Model of an ion on sidebands of two modes: bounds on ⟨σz⟩

A doublet (σz = ±1, σ₊ = σ₋† = |↑⟩⟨↓|) couples to untruncated oscillators a and b. In units of a's quantum,
H = a†a + b†b + 1.5σz + 0.6(a²σ₊ + a†²σ₋) + 0.6(b†σ₊ + bσ₋).
Enclose ⟨σz⟩ in the lowest of the states that H connects to |0,0,↓⟩ (no quanta in a, none in b).

Bounds are rounded outwards (lower ones down, upper ones up), and pivots are rounded down. Widths come from the printed numbers.

a²σ₊ annihilates |0,0,↓⟩, and b†σ₊ and a†²σ₋ alternately generate |0,0,↓⟩, |0,1,↑⟩, |2,1,↓⟩, |2,2,↑⟩, |4,2,↓⟩, …. In this chain d(n) = ⟨n|H|n⟩ and β(n) = ⟨n−1|H|n⟩², counting sites from 0.
|2j,j,↓⟩: d(2j) = 2j + j − 1.5 = 3j − 1.5, β(2j) = 0.36(2j)(2j−1).
|2j,j+1,↑⟩: d(2j+1) = 2j + (j+1) + 1.5 = 3j + 2.5, β(2j+1) = 0.36(j+1).
Thus d = −1.5, 2.5, 1.5, 5.5, 4.5, 8.5, 7.5, 11.5, … and β = 0, 0.36, 0.72, 0.72, 4.32, 1.08, 10.8, 1.44, ….

The lowest state is a trial state for H + εσz, whose lowest level therefore obeys E(ε) ≤ E(0) + ε⟨σz⟩. So E(0) is needed from above, and E(±ε) from below. The state ψ = (200, −31, 9, −1) has Σψ² = 41043 and Σdψ² = −60000 + 2402.5 + 121.5 + 5.5 = −57470.5, and the links subtract 2(6200√0.36 + 279√0.72 + 9√0.72) ≥ 7928.7, so ⟨H⟩ ≤ (−57470.5 − 7928.7)/41043 ≤ −1.5934. Its own value of σz, (−40000 + 961 − 81 + 1)/41043 ≈ −0.953, is no bound.

For ε = 0.05, d(2j) = 3j − 1.55 and d(2j+1) = 3j + 2.55. For any weight q > 0, a link can lower the energy by at most qψ(n)² + (β/q)ψ(n−1)², by a completed square. So H ≥ diag R, with R(n) = d(n) − q(n) − β(n+1)/q(n+1) and q(0) = 0. The weights q(2j) = 1.25(2j) and q(2j+1) = 1.25(j+1) give
R(2j) = 3j − 1.55 − 1.25(2j) − 0.288 = 0.5j − 1.838,
R(2j+1) = 3j + 2.55 − 1.25(j+1) − 0.288(2j+1) = 1.174j + 1.012.
Beyond site 3, R(n) ≥ R(4) = −0.838 ≥ x = −1.6413, so there the pivots of H − x, eliminated inwards by p(n) = d(n) − x − β(n+1)/p(n+1), are at least q(n). From q(4) = 5, rounding down:
p(3): 7.1913 − 4.32/5 → 6.3273
p(2): 3.0913 − 0.72/6.3273 → 2.9775
p(1): 4.1913 − 0.72/2.9775 → 3.9494
p(0): 0.0913 − 0.36/3.9494 → 0.0001
All are positive, so E(0.05) ≥ −1.6413.

For ε = −0.05, d(2j) = 3j − 1.45 and d(2j+1) = 3j + 2.45. The same q gives R(2j) = 0.5j − 1.738 and R(2j+1) = 1.174j + 0.912. Beyond site 3, R(n) ≥ R(4) = −0.738 ≥ x = −1.546, and from q(4) = 5:
p(3): 6.996 − 4.32/5 → 6.132
p(2): 3.096 − 0.72/6.132 → 2.9785
p(1): 3.996 − 0.72/2.9785 → 3.7542
p(0): 0.096 − 0.36/3.7542 → 0.0001
So E(−0.05) ≥ −1.546.

Hence ⟨σz⟩ ≥ (−1.6413 + 1.5934)/0.05 = −0.958 and ⟨σz⟩ ≤ (−1.5934 + 1.546)/0.05 = −0.948. With more digits in the energies:
last site kept | ε | lower | upper | width/range of σz
1 | ±0.1 | −1.02 | −0.88 | 0.070
1 | ±0.01 | −1.61 | −0.30 | 0.66
1 | ±0.001 | −7.5 | 5.6 | 6.6
3 | ±0.1 | −0.9552 | −0.9499 | 0.0027
3 | ±0.01 | −0.9556 | −0.9497 | 0.0030
3 | ±0.001 | −0.980 | −0.925 | 0.028
7 | ±0.1 | −0.9549 | −0.9501 | 0.0024
7 | ±0.01 | −0.95288 | −0.95241 | 2.4e-4
7 | ±0.001 | −0.952671 | −0.952623 | 2.4e-5

The curvature −E″(0) ≈ 0.047 adds about 0.047|ε| to the width at small ε, while errors in the energies are divided by |ε|. From the row with last site 7 and ε = ±0.001, −0.952671 ≤ ⟨σz⟩ ≤ −0.952623.